Energy bounds for the spin-½ Heisenberg chain with bonds from the substitution A → AB, B → BBA

An infinite chain has spins Sₙ of length ½ (ħ = 1). A bond of type A adds 0.75 Sₙ·Sₙ₊₁ to H, and one of type B adds Sₙ·Sₙ₊₁. The letters are those of the infinite word that A → AB, B → BBA generates. Bound the ground-state energy per site, e.

Bounds are rounded outwards (lower ones down, upper ones up). Gaps come from the printed bounds.

The word begins ABBBABBABBAABBBABBAABBBA. The letter counts transform by [[1, 1], [1, 2]], with leading eigenvalue (3 + √5)/2, so A and B have frequencies (3 − √5)/2 and (−1 + √5)/2. Counting longer words in the substituted ones gives theirs likewise. Share each term equally among the windows of three spins that hold it. H is the sum of the windows' operators, so e is at least the mean of their lowest levels.

bonds | frequency | operator | lowest level
AA | (5 − 2√5)/5 | 0.375 S₁·S₂ + 0.375 S₂·S₃ | −0.375
AB | (5 − √5)/10 | 0.375 S₁·S₂ + 0.5 S₂·S₃ | −(7 + 2√13)/32 ≈ −0.4441
BA | (5 − √5)/10 | 0.5 S₁·S₂ + 0.375 S₂·S₃ | −(7 + 2√13)/32 ≈ −0.4441
BB | (−5 + 3√5)/5 | 0.5 S₁·S₂ + 0.5 S₂·S₃ | −0.5

So e ≥ −0.4560.

On five spins equal shares give −0.4389. Shares may depend on the word, if they still add up along the chain. These optimized and rounded ones do better:

bonds | frequency | operator | lowest level
AABA | (25 − 11√5)/10 | 0.15 S₁·S₂ + 0.35 S₂·S₃ + 0.5 S₃·S₄ + 0.2 S₄·S₅ | −0.5662
AABB | (−15 + 7√5)/10 | 0.15 S₁·S₂ + 0.3 S₂·S₃ + 0.25 S₃·S₄ + 0.15 S₄·S₅ | −0.3990
ABAB | (25 − 11√5)/10 | 0.15 S₁·S₂ + 0.3 S₂·S₃ + 0.2 S₃·S₄ + 0.1 S₄·S₅ | −0.3528
ABBA | (−15 + 7√5)/5 | 0.2 S₁·S₂ + 0.55 S₂·S₃ + 0.5 S₃·S₄ + 0.2 S₄·S₅ | −0.6802
ABBB | (5 − 2√5)/5 | 0.2 S₁·S₂ + 0.45 S₂·S₃ + 0.35 S₃·S₄ + 0.2 S₄·S₅ | −0.5655
BAAB | (5 − 2√5)/5 | 0.1 S₁·S₂ + 0.15 S₂·S₃ + 0.15 S₃·S₄ + 0.1 S₄·S₅ | −0.2346
BABB | (−5 + 3√5)/10 | 0.1 S₁·S₂ + 0.15 S₂·S₃ + 0.25 S₃·S₄ + 0.15 S₄·S₅ | −0.3074
BBAA | (5 − 2√5)/5 | 0.1 S₁·S₂ + 0.25 S₂·S₃ + 0.25 S₃·S₄ + 0.1 S₄·S₅ | −0.3276
BBAB | (−15 + 7√5)/5 | 0.1 S₁·S₂ + 0.25 S₂·S₃ + 0.2 S₃·S₄ + 0.1 S₄·S₅ | −0.3061
BBBA | (5 − 2√5)/5 | 0.2 S₁·S₂ + 0.4 S₂·S₃ + 0.45 S₃·S₄ + 0.2 S₄·S₅ | −0.5852

So e ≥ −0.4252.

From above, cut the chain into blocks in symmetrized ground states, so that cut bonds average to zero. For example, open blocks have ground energies −0.563 for A, −0.750 for B, −1.385 for AAB, −1.286 for ABA, −1.448 for ABB, −1.563 for BAB and −1.616 for BBB. Optimized cuts give e ≤ −0.342 for blocks of up to 2 spins, −0.376 for 4, −0.383 for 6, −0.389 for 8, −0.391 for 10, −0.394 for 12 and −0.395 for 14. With up to six, the main blocks are BBAAB (28% of the spins), BBABB (23%) and ABBB (12%). After 7 substitutions A and B become blocks of 610 and 987 spins that tile the chain with the frequencies of A and B. On them, matrix-product states of bond dimension 16 have energies of at most −246.24 and −398.81, so the mean energy over the mean length gives e ≤ −0.403.

In the optimized lower bounds below, each window may pass to the next any operator on their common spins, which can beat the shares printed above. A gap is the distance to −0.403, as a fraction of |e| ≈ 0.403.

spins | words | equal shares | gap | optimized | gap | time
3 | 4 | −0.4560 | 13% | −0.4560 | 13% | 0.09 s
4 | 7 | −0.489 | 21% | −0.454 | 13% | 0.2 s
5 | 10 | −0.4389 | 8.9% | −0.425 | 5.5% | 0.7 s
6 | 14 | −0.453 | 12% | −0.425 | 5.5% | 1 s
7 | 17 | −0.431 | 6.9% | −0.415 | 3.0% | 3 s
8 | 20 | −0.438 | 8.7% | −0.415 | 3.0% | 17 s

Hence −0.415 ≤ e ≤ −0.403. The lower bound comes from the optimized windows of seven spins in this table, by a separate certificate that is not printed.